Necessary and sufficient conditions for the well e^(−r) + 4e^(−3r) to bind

In the continuum in three dimensions, H = −∇² − g v(r) (ħ = 1, mass ½), with v(r) = e^(−r) + 4e^(−3r). For angular momenta ℓ = 0, 1, 2, 5, 6, 7 and 10, bound the coupling at which the first bound state appears.

Bounds and their coefficients are rounded outwards (lower bounds down, sufficient couplings up). The table of lower bounds and the errors come from the printed numbers.

With t = ln r and λ = ℓ + ½, a sector binds exactly when some w(t), which stands for √r times the radial function, has ∫(w′² + λ²w²) dt < g∫q w² dt, where q = r²v. Hölder's inequality and the sharp Sobolev inequality on the line then require g^p I(p) ≥ C(2λ)^(2p−1), with I(p) = ∫q^p dt and C = p^p Γ(p)²/((p − 1)^(p−1) Γ(2p)) (Glaser–Martin–Grosse–Thirring). p = 1 is Bargmann's condition.

I(1) = ∫ [r e^(−r) + 4r e^(−3r)] dr = 1 + 4/9 = 13/9 ≈ 1.44444, so g ≥ 18λ/13
I(5/4) = ∫ r^(3/2) (e^(−r) + 4e^(−3r))^(5/4) dr ≈ 1.14945, so g ≥ 2.3065λ^(6/5)
I(3/2) = ∫ r²(e^(−r) + 4e^(−3r))^(3/2) dr ≈ 0.932745, so g ≥ 2.6750λ^(4/3)
I(2) = ∫ [r³e^(−2r) + 8r³e^(−4r) + 16r³e^(−6r)] dr = 3/8 + 3/16 + 2/27 = 275/432 ≈ 0.636574, so g ≥ 2.8945λ^(3/2)
I(3) = ∫ [r⁵e^(−3r) + 12r⁵e^(−5r) + 48r⁵e^(−7r) + 64r⁵e^(−9r)] dr = 40/243 + 288/3125 + 5760/117649 + 2560/177147 ≈ 0.320180, so g ≥ 2.8225λ^(5/3)
I(4) = ∫ [r⁷e^(−4r) + 16r⁷e^(−6r) + 96r⁷e^(−8r) + 256r⁷e^(−10r) + 256r⁷e^(−12r)] dr = 315/4096 + 35/729 + 945/32768 + 1008/78125 + 35/11664 ≈ 0.1696575, so g ≥ 2.6735λ^(7/4)
I(6) = ∫ [r¹¹e^(−6r) + 24r¹¹e^(−8r) + 240r¹¹e^(−10r) + 1280r¹¹e^(−12r) + 3840r¹¹e^(−14r) + 6144r¹¹e^(−16r) + 4096r¹¹e^(−18r)] dr ≈ 0.0513051, so g ≥ 2.4475λ^(11/6)
p → ∞ is Hardy's bound. q peaks at r ≈ 1.50, where dq/dr = −r(r − 2)e^(−r) − 4r(3r − 2)e^(−3r) vanishes, and q ≤ 0.60203 gives g ≥ 1.6610λ².

The resulting lower bounds on g are:
ℓ | p = 1 | 5/4 | 3/2 | 2 | 3 | 4 | 6 | ∞
0 | 0.692 | 1.003 | 1.0615 | 1.023 | 0.889 | 0.794 | 0.686 | 0.415
1 | 2.07 | 3.75 | 4.59 | 5.31 | 5.547 | 5.43 | 5.14 | 3.73
2 | 3.46 | 6.92 | 9.07 | 11.4 | 12.99 | 13.288 | 13.13 | 10.3
5 | 7.61 | 17.8 | 25.9 | 37.3 | 48.3 | 52.8 | 55.72 | 50.2
6 | 9.00 | 21.7 | 32.4 | 47.9 | 63.8 | 70.7 | 75.6 | 70.1
7 | 10.3 | 25.8 | 39.2 | 59.4 | 81.1 | 90.8 | 98.4 | 93.4
10 | 14.5 | 38.7 | 61.5 | 98.4 | 142 | 163 | 182 | 183

As v never rises, the s wave also needs √g ∫√v dr ≥ π/2 (Calogero–Cohn), and ∫√v dr ≈ 2.58723 gives g ≥ 0.36. Martin's s-wave condition is g² ∫v dr ∫r²v dr ≥ 1. Here ∫v dr = 1 + 4/3 = 7/3 ≈ 2.33333 and ∫r²v dr = 2 + 8/27 = 62/27 ≈ 2.29630, so g ≥ 0.43.

Any trial w gives a sufficient coupling, the left side's integral over the right's. Calogero's has a kink at r = R, and the Sobolev optimizers are smooth.
ℓ = 0: √min(r/R, R/r) with R = 1.3 gives 1/0.77943, or 1.29. √sech(ln(r/1.2)) gives (3π/8)/1.09835, or 1.0727.
ℓ = 1: min(r/R, R/r)^(3/2) with R = 1.4 gives 3/0.36795, or 8.16. sech²(3 ln(r/1.3)/4) gives (24/5)/0.859720, or 5.5833.
ℓ = 2: min(r/R, R/r)^(5/2) with R = 1.4 gives 5/0.23294, or 21.5. sech³(5 ln(r/1.4)/6) gives (64/7)/0.684839, or 13.351.
ℓ = 5: min(r/R, R/r)^(11/2) with R = 1.4 gives 11/0.108587, or 101.4. sech⁸(11 ln(r/1.4)/16) gives (32768/1105)/0.525598, or 56.421.
ℓ = 6: min(r/R, R/r)^(13/2) with R = 1.4 gives 13/0.092045, or 141.3. sech⁸(13 ln(r/1.4)/16) gives (32768/935)/0.452338, or 77.48.
ℓ = 7: min(r/R, R/r)^(15/2) with R = 1.4 gives 15/0.079860, or 188. sech⁸(15 ln(r/1.5)/16) gives (98304/2431)/0.396181, or 102.07.
ℓ = 10: min(r/R, R/r)^(21/2) with R = 1.4 gives 21/0.057135, or 368. sech⁸(21 ln(r/1.5)/16) gives (688128/12155)/0.287507, or 197.0.

A validated node count gives the true thresholds, and relative errors are measured from the middle of its interval. The table has them for the better upper bound and for the best finite p above. Its last columns share out the latter's loss, unless that is negligible, between the two inequalities, in the true state (uncertified).
ℓ | between | upper bound's error | p | its error | Hölder's share | Sobolev's
0 | 1.06970 and 1.06971 | 0.28% | 3/2 | 0.77% | 77% | 23%
1 | 5.57412 and 5.57413 | 0.16% | 3 | 0.49% | 77% | 23%
2 | 13.3294 and 13.3295 | 0.16% | 4 | 0.31% | 71% | 29%
5 | 56.3912 and 56.3913 | 0.053% | 6 | 1.2% | 51% | 49%
6 | 77.370 and 77.371 | 0.14% | 6 | 2.3% | 50% | 50%
7 | 101.666 and 101.667 | 0.40% | 6 | 3.2% | 50% | 50%
10 | 194.47 and 194.48 | 1.3% | 6 | 6.4% | 49% | 51%